Temple and Schur bounds for V₆ as a ring of 6

All 6 sites are V⁴⁺ (s = 1/2). H = Σ J Sᵢ·Sⱼ over 6 bonds (model values, cm⁻¹):
J = 200 on 1–2, 1–6, 2–3, 4–5, 5–6
J = 180 on 3–4
Bound E(S), the lowest energy of total spin S, and find the ground state's spin.

Bounds are rounded outwards (lower ones down, upper ones up), and the squared elements w and the terms of Schur's sum are rounded up. Errors and differences come from the printed numbers.

With S(…) summing spins, H is H₀ = 200 S(1,3)·S₂ + 200 S(4,6)·S₅ plus V = 200 S₁·S₆ + 180 S₃·S₄. If S(1,3), S(1,2,3), S(4,6) and S(4,5,6) have spins a, b, c and d, H₀ has Kambe's levels ε = −100 a(a+1) + 100 b(b+1) − 100 c(c+1) + 100 d(d+1) − 150. Piece by piece,
  200 S₁·S₆ ≥ −200×(1/2)×(1/2 + 1) = −150
  180 S₃·S₄ ≥ −180×(1/2)×(1/2 + 1) = −135
So V ≥ −150 − 135 = −285.

By Weyl, a sector's nth level is at least its nth ε − 285; ρ is this bound for n = 2. Its first Kambe state has ⟨H⟩ = η ≥ E, where each bond of V adds J × projection factors × the dot product of the groups it joins. V's squared elements w to other states follow from 6j symbols, and only nonzero ones are listed. Temple gives E ≥ η − Σw/(ρ − η) if η < ρ. The Schur complement gives E ≥ L if L < ρ and Σ w/(ε − 285 − L) ≤ η − L.

S = 0, 5 multiplets: (a, b, c, d) = (1, 1/2, 1, 1/2) at ε = −400, (0, 1/2, 1, 1/2) at −200, (1, 1/2, 0, 1/2) at −200, (0, 1/2, 0, 1/2) at 0, …
  η = −400 + 200×(2/3)×(2/3)×(−3/4) + 180×(2/3)×(2/3)×(−3/4) = −1580/3, between −526.67 and −526.66, and ρ = −485.
  To (0, 1/2, 1, 1/2) at −200: w = (200 − 180)²×1/12 < 33.34
  To (1, 1/2, 0, 1/2) at −200: w = (200 − 180)²×1/12 < 33.34
  To (0, 1/2, 0, 1/2) at 0: w = (200 + 180)²×1/16 = 9025
  To (1, 3/2, 1, 3/2) at 200: w = (200 + 180)²×1/72 < 2006
  Temple: E ≥ −526.67 − 11097.68/41.66 ≥ −793.1, worse than Weyl's −685.
  Schur: L = −564.1 works, as 33.34/79.1 + 33.34/79.1 + 9025/279.1 + 2006/479.1 ≤ 0.43 + 0.43 + 32.34 + 4.19 = 37.39 ≤ 37.43.

S = 1, 9 multiplets: (a, b, c, d) = (1, 1/2, 1, 1/2) at ε = −400, (0, 1/2, 1, 1/2) at −200, (1, 1/2, 0, 1/2) at −200, (1, 1/2, 1, 3/2) at −100, …
  η = −400 + 200×(2/3)×(2/3)×(1/4) + 180×(2/3)×(2/3)×(1/4) = −3220/9, between −357.78 and −357.77, and ρ = −485.
  To (0, 1/2, 1, 1/2) at −200: w = (200 − 180)²×1/108 < 3.704
  To (1, 1/2, 0, 1/2) at −200: w = (200 − 180)²×1/108 < 3.704
  To (1, 1/2, 1, 3/2) at −100: w = (200 + 180)²×2/81 < 3566
  To (1, 3/2, 1, 1/2) at −100: w = (200 + 180)²×2/81 < 3566
  To (0, 1/2, 0, 1/2) at 0: w = (200 + 180)²×1/144 < 1003
  To (0, 1/2, 1, 3/2) at 100: w = (200 − 180)²×1/54 < 7.408
  To (1, 3/2, 0, 1/2) at 100: w = (200 − 180)²×1/54 < 7.408
  To (1, 3/2, 1, 3/2) at 200: w = (200 + 180)²×5/648 < 1115
  Temple fails, as η ≥ ρ.
  Schur: L = −485.2 works, as 3.704/0.2 + 3.704/0.2 + 3566/100.2 + 3566/100.2 + 1003/200.2 + 7.408/300.2 + 7.408/300.2 + 1115/400.2 ≤ 18.52 + 18.52 + 35.59 + 35.59 + 5.01 + 0.03 + 0.03 + 2.79 = 116.08 ≤ 127.42.

S = 2, 5 multiplets: (a, b, c, d) = (1, 1/2, 1, 3/2) at ε = −100, (1, 3/2, 1, 1/2) at −100, (0, 1/2, 1, 3/2) at 100, (1, 3/2, 0, 1/2) at 100, …
  η = −100 + 200×(2/3)×(1/3)×(3/4) + 180×(2/3)×(1/3)×(3/4) = −110/3, between −36.67 and −36.66. The lowest ε is degenerate, so Weyl's E ≥ −385 stands.

Diagonalization certifies −551.49 ≤ E(0) ≤ −551.48. Errors from that upper end, relative to η − E ≈ −526.66 + 551.48 = 24.82, with Schur and Ritz keeping the lowest Kambe states exactly:
  Weyl: ≥ −685 (538%)
  Temple: ≥ −793.1 (973%)
  1 state: ≥ −564.1 (51%), ≤ −526.66 (100%)
  3 states: ≥ −563.5 (48%), ≤ −526.9 (99.0%)
  4 states: ≥ −553.8 (9.3%), ≤ −543.5 (32%)
Second-order perturbation theory, −526.66 − 33.34/200 − 33.34/200 − 9025/400 − 2006/600 ≈ −552.9, is too low by 5.7% of η − E.

For other spins Weyl gives E(3) ≥ −85 from (1, 3/2, 1, 3/2). So S = 0 is lowest, by between −485.2 + 551.48 = 66.28 and −357.77 + 551.49 = 193.72 cm⁻¹.